The low levels of an electron and 9 charges in a centred square antiprism

Nucleus 1 (charge 6) is at (0,0,0); nuclei 2–5 (charge 0.25) are at height z = 1.8, 2.4 from the z axis, at azimuths 0°, 90°, 180° and 270°; nuclei 6–9 (charge 0.25) are at height z = −1.8, 2.4 from the z axis, at azimuths 45°, 135°, 225° and 315°. They are held fixed. An electron in ℝ³, at distances r₁, …, r₉ from them, has H = −½Δ − 6/r₁ − 0.25/r₂ − … − 0.25/r₉ in atomic units. Which levels lie below −2, and in what order?

Bounds are rounded outwards (lower ones down, upper ones up). Gaps come from the printed bounds.

The point group D₄d makes the sites within {2–9} equivalent. Its 7 symmetry sectors are named here by a function that belongs to each, about the centroid, (s) being the invariant one and φ the azimuth; (x,y), (xy) and (xz) are 2-fold. The second level of (s) is called 2(s). One s orbital on each of the 9 sites spans 2×(s), (x,y), (z), (xy) and (xz), and the 27 p orbitals span 2×(s), 4×(x,y), 3×(z), 3×(xy), 3×(xz), (sin 4φ) and (z sin 4φ).

Charge 6 alone has shells at −18, −9/2 and −2, and the others add −0.667 at its site. First-order perturbation theory within each shell is uncertified, and its states, described in brackets, needn't resemble the true ones. Matched to each sector's levels by rank, it puts 1(s) (1s) near −18.67, 1(z) (2p) near −5.168, 2(s) (2s) near −5.167, 1(x,y) (2p) near −5.166, 1(xz) (3d) near −2.674, 2(z) (3p) near −2.663, 1(xy) (3d) near −2.658, 3(s) (mostly 3s) near −2.657, 2(x,y) (3p) near −2.655 and 4(s) (mostly 3d) near −2.648.

By Birman–Schwinger, the levels below −(2)²/2 are as many as the eigenvalues above 2 of Σ ZᵢPᵢₙ/n, where Zᵢ is site i's charge and Pᵢₙ projects on its shell n of Sturmians (hydrogen orbitals with exponent 2) in the inner product of −½Δ + 2. Past shell N, replacing 1/n by 0 can only lower that count, and by 1/(N+1) only raise it. The larger count is finite once 8/(N+1) < 2, from N = 4 on. Interval arithmetic gives these numbers of levels in each sector, and of states in all:
N | (s) | (x,y) | (z) | (xy) | (xz) | others | states | time
2 | ≥2 | ≥1 | ≥1 | ≥0 | ≥0 | ≥0 | ≥5 | 10 ms
3 | ≥4 | ≥2 | ≥2 | ≥1 | ≥1 | ≥0 | ≥14 | 10 ms
4 | 4 | 2 | 2 | 1 | 1 | 0 | 14 | 40 ms
So exactly 14 states, not counting spin, lie below −2.

Moving the exponent from 2 until a count changes encloses each level E.
level | N=4 (0.1 s) | N=8 (0.4 s) | N=13 (4.1 s) | functions | last gap/(−E)
1(s) | [−20.5, −17.9] | [−19.4, −18.0] | [−18.93, −18.31] | 533 | 3%
2(s) | [−5.80, −4.63] | [−5.40, −5.05] | [−5.28, −5.07] | 533 | 4%
3(s) | [−3.01, −2.29] | [−2.77, −2.60] | [−2.715, −2.642] | 533 | 3%
4(s) | [−2.93, −2.22] | [−2.68, −2.56] | [−2.656, −2.621] | 533 | 1%
1(x,y) | [−5.79, −4.54] | [−5.29, −4.91] | [−5.194, −5.101] | 921 | 2%
2(x,y) | [−2.99, −2.30] | [−2.75, −2.53] | [−2.682, −2.613] | 921 | 3%
1(z) | [−5.79, −4.55] | [−5.29, −4.91] | [−5.196, −5.103] | 529 | 2%
2(z) | [−2.99, −2.31] | [−2.75, −2.54] | [−2.690, −2.621] | 529 | 3%
1(xy) | [−2.93, −2.21] | [−2.69, −2.57] | [−2.663, −2.648] | 919 | 0.6%
1(xz) | [−2.94, −2.22] | [−2.70, −2.59] | [−2.679, −2.664] | 920 | 0.6%
Of 37 pairs of levels in different sectors, these columns order 20, 20 and 22. N = 13 proves 1(s) < (2(s), 1(z), 1(x,y), not fully ordered) < (3(s), 2(z), 2(x,y), 1(xz), 1(xy), 4(s), not fully ordered).

The counts are also what Lehmann's method needs. If (H−λ)(H+2) is negative on the span of m independent trial functions of a sector, the top m of its counted levels lie above λ. With Ritz's upper bounds, even-tempered s, p, d and f Gaussians of that symmetry give
1(s) in [−18.66726, −18.66664], 2(s) in [−5.16723, −5.16664], 3(s) in [−2.6610, −2.6597] and 4(s) in [−2.6507, −2.6494] (150 functions, 19 s);
1(x,y) in [−5.16647, −5.16612] and 2(x,y) in [−2.6588, −2.6577] (171 functions, 96 s);
1(z) in [−5.16794, −5.16760] and 2(z) in [−2.66633, −2.66534] (126 functions, 21 s);
1(xy) in [−2.66024, −2.65924] (165 functions, 99 s);
1(xz) in [−2.67603, −2.67542] (165 functions, 94 s).
Taking the better of each pair of bounds, 1(s) < 1(z) < 2(s) < 1(x,y) < 1(xz) < 2(z) < (3(s), 1(xy), overlapping) < 2(x,y) < 4(s).

The first excitation, to 1(z), costs between 13.4 and 13.5. Among the pairs of levels in different sectors that the first-order estimate orders, these bounds confirm 36 and reverse none.

With all lengths times 0.5, N = 13 gives 1(s) in [−19.43, −19.18], 1(z) in [−5.837, −5.820], 2(s) in [−5.87, −5.75], 1(x,y) in [−5.827, −5.809], 1(xz) in [−3.2096, −3.2078], 2(z) in [−3.042, −3.019], 3(s) in [−3.1088, −3.1066], 1(xy) in [−3.1459, −3.1441], 2(x,y) in [−3.028, −3.006] and 4(s) in [−3.000, −2.919]. So on the way 2(z) crosses 3(s) and 2(z) crosses 1(xy).